Three bosons on a ring with two barriers

Three bosons (ħ = m = 1) move in the continuum on a ring of circumference 4, with −2 ≤ x ≤ 2, in the potential v(x) = 0.5χ[−1.25, −0.75] + 0.2χ[0.75, 1.25], where χ is 1 on its interval and 0 elsewhere. They have the softened dipolar repulsion w(r) = 1/(r² + 1)^(3/2) along the chord r = (4/π)|sin(πΔx/4)|. E is the lowest level without flux. What does a flux Φ of half a quantum do?

Bounds, including those on w and one-particle levels, are rounded outwards (lower ones down, upper ones up). Tabulated gaps come from the printed numbers.

The lowest one-particle levels are:
Φ | orbital | free wavenumber | energy to first order in v | certified at least
0 | 1 | 0 | 0 + 0.088 | 0.082
0 | 2, 3 | ±(1/2)π | 1.234 + 0.087 ± 0.079 | 1.242, 1.398
½ | 1, 2 | ±(1/4)π | 0.308 + 0.088 ± 0.037 | 0.358, 0.424
Dropping w gives E ≥ 3 × 0.082 = 0.246, and w ≥ w(4/π) ≥ 0.235 for each of three pairs raises that to 0.951.

A preliminary trial state gives E ≤ 1.71. Bazley's inequality w ≥ P[P(w + c)⁻¹P]⁻¹P − c holds for any projection P and shift c > 0. If P keeps the orbital products with energy under the cutoff 1.71 + 3c, all others stay at or above 1.71, and a finite matrix gives the bound. Projected singly, the pairs in the orbitals (1,1,1), even or odd under exchange, would trade means for harmonic means:
pair | number | ⟨w⟩ | 1/⟨1/(w + 0.3)⟩ − 0.3
(1,1) even | 3 | 0.508 | 0.435
First order is about 0.246 + 3 × 0.508 ≈ 1.770. The cutoff 2.61 keeps four states and gives 1.623. The final trial state's main configurations in the first eight orbitals have these uncertified weights.
orbitals | energy | in that matrix's lowest state | in the final trial state
(1,1,1) | 3 × 0.082 = 0.246 | 0.9886 | 0.9777
(1,2,2) | 0.082 + 2 × 1.242 = 2.566 | 0.0107 | 0.0125
(1,3,3) | 0.082 + 2 × 1.398 = 2.878 | left out | 0.0090
(1,1,3) | 2 × 0.082 + 1.398 = 1.562 | 0.0007 | 0.0007
all others | – | under 0.0005 | 0.0001

Rayleigh–Ritz gives upper bounds, and gaps are relative to w's effect, 1.46.
c | cutoff | states | lower | upper | gap | time
0.3 | 2.61 | 4 | 1.62 | 1.74 | 8.2% | 20 ms
1 | 4.71 | 10 | 1.6985 | 1.7066 | 0.55% | 20 ms
3 | 10.71 | 25 | 1.70467 | 1.70491 | 0.016% | 20 ms
7 | 22.71 | 80 | 1.704855 | 1.704870 | 0.0010% | 30 ms
At the fixed cutoff 10.71, c = 0.15 gives 1.70372, c = 1.5 gives 1.70450, c = 3 gives 1.70467 and c = 3.3 gives only the omitted states' 10.71 − 3 × 3.3 = 0.81. Altogether 1.704855 ≤ E ≤ 1.704870. Even without w, the enclosures of the orbital energies would leave a gap of 6.4×10⁻⁶.

The same method encloses the other state.
state | bound without w | main orbitals and weight | lower | upper | minus E
lowest level at Φ = ½ | 1.074 | (1,2,2), 49% | 2.607006 | 2.607023 | [0.902136, 0.902168]
The flux raises the ground state by between 0.902136 and 0.902168.

Other repulsions give:
w | ground state at Φ = 0 | at Φ = ½ | shift
0.1/(r² + 1)^(3/2) | [0.39947, 0.39949] | [1.24817, 1.24819] | [0.84868, 0.84872]
0.25/(r² + 1)^(3/2) | [0.62399, 0.62401] | [1.49607, 1.49608] | [0.87206, 0.87209]
0.5/(r² + 1)^(3/2) | [0.99144, 0.99146] | [1.88251, 1.88252] | [0.89105, 0.89108]
1.5/(r² + 1)^(3/2) | [2.39536, 2.39537] | [3.30035, 3.30037] | [0.90498, 0.90501]